14 free fermions in a polyomino of 14 squares

· A B C D
E F G H ·
I J K L ·
M · N · ·

A to N are unit squares. Spinless fermions fill the lowest 14 levels λₙ of the continuum −∇² in their union, which has hard walls. Bound each level and the total energy. Do these levels obey Pólya's conjecture?

Bounds are rounded outwards (lower ones down, upper ones up), and the levels' ratios to Pólya's bound are rounded down. Gaps and percentages come from the printed bounds.

With area 14, the Li–Yau bound on the sum is 2π×14²/14 ≥ 87.96. Cutting the region into rectangles, and freeing each side that isn't entirely wall, lowers every level. A rectangle's levels are π² times the sum of (half-waves/length)² along x and y:

piece | size | hard on | levels/π²
ABC | 3×1 | left, top | (1/6)² + (1/2)² = 5/18; (1/2)² + (1/2)² = 1/2; (5/6)² + (1/2)² = 17/18; too high: (7/6)² + (1/2)² = 29/18
D | 1×1 | right, bottom, top | (1/2)² + 1 = 5/4; too high: (3/2)² + 1 = 13/4
EFGHIJKL | 4×2 | left, right | (1/4)² + 0 = 1/16; (1/2)² + 0 = 1/4; (1/4)² + (1/2)² = 5/16; (1/2)² + (1/2)² = 1/2; (3/4)² + 0 = 9/16; (3/4)² + (1/2)² = 13/16; 1 + 0 = 1; (1/4)² + 1 = 17/16; (1/2)² + 1 = 5/4; 1 + (1/2)² = 5/4; too high: (3/4)² + 1 = 25/16
M, N | 1×1 | left, right, bottom | 1 + (1/2)² = 5/4; too high: 1 + (3/2)² = 13/4

Hard partitions raise every level:

piece | size | levels/π²
ABCFGHJKL | 3×3 | (1/3)² + (1/3)² = 2/9; (1/3)² + (2/3)² = 5/9; (2/3)² + (1/3)² = 5/9; (2/3)² + (2/3)² = 8/9; (1/3)² + 1 = 10/9; 1 + (1/3)² = 10/9; (2/3)² + 1 = 13/9; 1 + (2/3)² = 13/9; (1/3)² + (4/3)² = 17/9; (4/3)² + (1/3)² = 17/9; 1 + 1 = 2; too high: (2/3)² + (4/3)² = 20/9
D, N | 1×1 | 1 + 1 = 2; too high: 1 + 2² = 5
EIM | 1×3 | 1 + (1/3)² = 10/9; 1 + (2/3)² = 13/9; 1 + 1 = 2; too high: 1 + (4/3)² = 25/9

Crouzeix–Raviart levels μₙ on triangles of diameter at most h give 1/λₙ ≤ 1/μₙ + (0.1893h)² (Liu). This proves λ₁₆ ≥ 19.3, which lets the Lehmann–Goerisch method turn 15 piecewise polynomial Ritz functions into lower bounds. Level by level, there are four lower bounds and two upper ones:

n | ≥ cut | ≥ enclosing 5×4 box | ≥ Liu | ≥ Lehmann | ≤ Ritz | ≤ partitioned
1 | 0.61 | 1.01 | 1.84 | 1.85413 | 1.85414 | 2.20
2 | 2.46 | 2.19 | 3.92 | 3.95528 | 3.95530 | 5.49
3 | 2.74 | 2.86 | 4.98 | 5.03437 | 5.03440 | 5.49
4 | 3.08 | 4.04 | 6.29 | 6.35670 | 6.35672 | 8.78
5 | 4.93 | 4.16 | 8.37 | 8.46739 | 8.46742 | 10.97
6 | 4.93 | 5.94 | 9.34 | 9.47007 | 9.47013 | 10.97
7 | 5.55 | 6.02 | 9.65 | 9.80365 | 9.80372 | 10.97
8 | 8.01 | 6.93 | 11.45 | 11.60398 | 11.60405 | 14.26
9 | 9.32 | 7.13 | 11.99 | 12.14854 | 12.14861 | 14.26
10 | 9.86 | 8.78 | 13.33 | 13.52118 | 13.52130 | 14.26
11 | 10.48 | 9.10 | 14.04 | 14.25798 | 14.25810 | 18.65
12 | 12.33 | 10.26 | 14.92 | 15.15796 | 15.15815 | 18.65
13 | 12.33 | 10.48 | 16.54 | 16.81635 | 16.81658 | 19.74
14 | 12.33 | 11.44 | 16.96 | 17.21884 | 17.22003 | 19.74

Below, bracketing sums the cut and partitioned columns, and the finer Liu row and the last row sum theirs. The other rows are separate runs. Rows with a polynomial degree use Lehmann–Goerisch and Ritz, on meshes that are plain or graded towards the re-entrant corners. Liu's totals are compared with the last upper bound.

method | size | total ≥ | total ≤ | gap/upper | time
bracketing | 5 and 4 pieces | 98 | 175 | 44% | –
Liu, h = 0.50 | 316 edges | 121.9 | – | 16% | 50 ms
Liu, h = 0.13 | 5296 edges | 143.6 | – | 1.4% | 0.7 s
degree 2 | 93 functions | no bound, as Ritz value 15 is 21.11 | 153.7 | – | 6 ms
degree 3 | 223 functions | 138.9 | 146.5 | 5.2% | 30 ms
degree 3, graded | 733 functions | 144.3 | 146.0 | 1.2% | 70 ms
degree 5, graded | 3551 functions | 145.6664 | 145.6687 | 0.0016% | 0.3 s

Pólya's λₙ ≥ 4πn/14 holds for all 14: in order, the levels are at least 2.06, 2.20, 1.86, 1.77, 1.88, 1.75, 1.56, 1.61, 1.50, 1.50, 1.44, 1.40, 1.44, 1.37 times as high. Summed, it would give 94.24, or 65% of the last upper bound.